Sum-rule bounds on the frontier π polarizability of psoralen

Psoralen, C₁₁H₆O₃, has the SMILES O=c1ccc2cc3ccoc3cc2o1, whose order numbers its heavy atoms. It is held planar, with these (y, z) in Å: O1 (1.30, 4.32), C2 (0.67, 3.29), C3 (−0.79, 3.17), C4 (−1.40, 1.96), C5 (−0.63, 0.74), C6 (−1.22, −0.54), C7 (−0.40, −1.66), C8 (−0.60, −3.10), C9 (0.64, −3.65), O10 (1.63, −2.69), C11 (1.00, −1.48), C12 (1.63, −0.25), C13 (0.78, 0.86), O14 (1.38, 2.09). Hydrogens lie on the outer bisectors, with C–H = 1.09 Å. Ĥ is the Coulomb Hamiltonian of 8 of its 16 valence π electrons (88 electrons in all are frozen) in 8 orbitals: π₅² π₆² π₇² π₈² of Hartree–Fock (RHF) in 6-31G, and the lowest 4 of the 6 virtual π combinations closest to the STO-3G space. Its rounded integrals define a finite-basis problem, not the continuum one. Energies are in Eh, with totals counted from E(RHF) = −644.341 Eh. The Fock levels are π₅ −0.439 (20% each on C4 and C7), π₆ −0.418 (22% on C12), π₇ −0.333 (21% on C6), π₈ −0.314, π₉ 0.118 (23% on C4), π₁₀ 0.168 (26% on C13), π₁₁ 0.223 (24% on C2) and π₁₂ 0.281 (28% on C8). Percentages are uncertified weights of orbitals on atoms and, below, of vectors in excitations i → a of the RHF determinant (only the largest are listed).

ψ is the lowest of 1764 ¹A′ states (in Cs). An excited state n, at ω above it, has strength s = |⟨n|Z|ψ⟩|², where Z sums the electrons' coordinates. Bound α_zz = 2Σs/ω, and likewise α_yy, in atomic units, from the sums m_k = Σsωᵏ, which are expectation values in ψ, and a sharp floor under ω. Bounds are rounded outwards. Widths are taken from the printed bounds; other table entries, intermediate steps and diagnostics use unrounded values.

Z takes ψ into 1763 excited ¹A′ states, as 30% π₇ → π₉, 23% π₈ → π₁₀ and 20% π₈ → π₉. The lowest (64% π₈ → π₉) has ω ≥ Δ = 0.260. Both ψ and Δ come from an untimed diagonalization, and are then verified. The sums are m₀ = 13.2294, m₁ = 4.62715, m₂ = 1.74202 and m₃ = 0.744024. Putting every ω at Δ gives Unsöld's α_zz ≤ 2m₀/Δ = 26.459/0.260 ≈ 102. The mean is a₁ = m₁/m₀ = 0.34976, so by convexity α_zz ≥ 26.459/0.34976 ≈ 75.6. With the variance b₁² = m₂/m₀ − a₁² ≈ 0.00934, the worst case is a 2×2 matrix with elements a₁, b₁ and a* that has one level at Δ. That needs a* = 0.260 + 0.00934/(0.34976 − 0.260) ≈ 0.3641, so α_zz ≤ 26.459/(0.34976 − 0.00934/0.3641) ≈ 81.7. From m₃ the true element is a₂ ≈ 0.7401, and 26.459/(0.34976 − 0.00934/0.7401) ≈ 78.48 is a lower bound again. In general the sums through m_2k fix k Lanczos steps, and α_zz = 2m₀/(a₁ − b₁²/(a₂ − b₂²/…)). As the derivatives of 1/ω alternate in sign, this is too low when cut off after a_k (Gauss), and too high when closed by the a* that puts a pole at Δ (Radau):
k | a_k | b_k | a* | α_zz ≥ | ≤ | width/middle
1 | 0.3498 | 0.09667 | 0.3641 | 75.6 | 81.7 | 7.8%
2 | 0.7401 | 0.2805 | 0.4693 | 78.48 | 79.36 | 1.1%
3 | 0.8825 | 0.4555 | 0.7622 | 78.88 | 79.11 | 0.29%
4 | 1.210 | 0.5022 | 0.8228 | 79.002 | 79.058 | 0.071%
5 | 1.511 | 0.6365 | 0.8484 | 79.026 | 79.043 | 0.022%

The 5 steps take 19 ms. At k = 2, Gauss puts the rounded strengths 12.54 at 0.327 and 0.69 at 0.763, and Radau 3.88 at 0.260, 9.09 at 0.371 and 0.26 at 0.928. The uncertified spectrum's main lines are 2.89 at 0.292 (66% π₇ → π₉), 1.71 at 0.330 (43% π₇ → π₁₀) and 4.41 at 0.336 (64% π₈ → π₁₀). Radau's pole at Δ gives 38% of its bound, but the real level only 10% of α_zz. The upper side has 36% of the unrounded slack. The oscillator strengths sum to 2m₁ = 9.25, against 8 active electrons, and Kirkwood's continuum formula 4m₀²/8 = 87.51 is no lower bound here: it exceeds the upper one.

Y takes ψ into 1763 excited ¹A′ states, as 22% π₇ → π₁₀, 16% π₈ → π₁₁ and 11% π₆ → π₁₂. The lowest (64% π₈ → π₉) has ω ≥ Δ = 0.260. Here m₀ = 7.790, so α_yy ≤ 15.58/0.260 ≈ 60.0, and then:
k | a_k | b_k | a* | α_yy ≥ | ≤ | width/middle
1 | 0.4432 | 0.08861 | 0.3028 | 35.1 | 37.4 | 6.3%
2 | 0.6393 | 0.2476 | 0.4423 | 36.15 | 36.44 | 0.80%
3 | 0.8726 | 0.3619 | 0.5644 | 36.277 | 36.333 | 0.15%

By each table's last row, the difference α_zz − α_yy lies in [42.693, 42.766], and its sign is settled at k = 1. At a frequency ν < 0.260, 2/ω becomes 1/(ω − ν) + 1/(ω + ν). At k = 5, the ν² coefficient of α_zz lies in [761.5, 765.0], and α_zz(ν) in:
ν | k = 1 | k = 2 | k = 5
0.078 | [79.6, 87.9] | [83.1, 84.6] | [83.970, 84.016]
0.16 | [95.6, 118.8] | [102.6, 108.8] | [105.60, 106.10]
0.23 | [133, 288] | [153, 218] | [171, 187]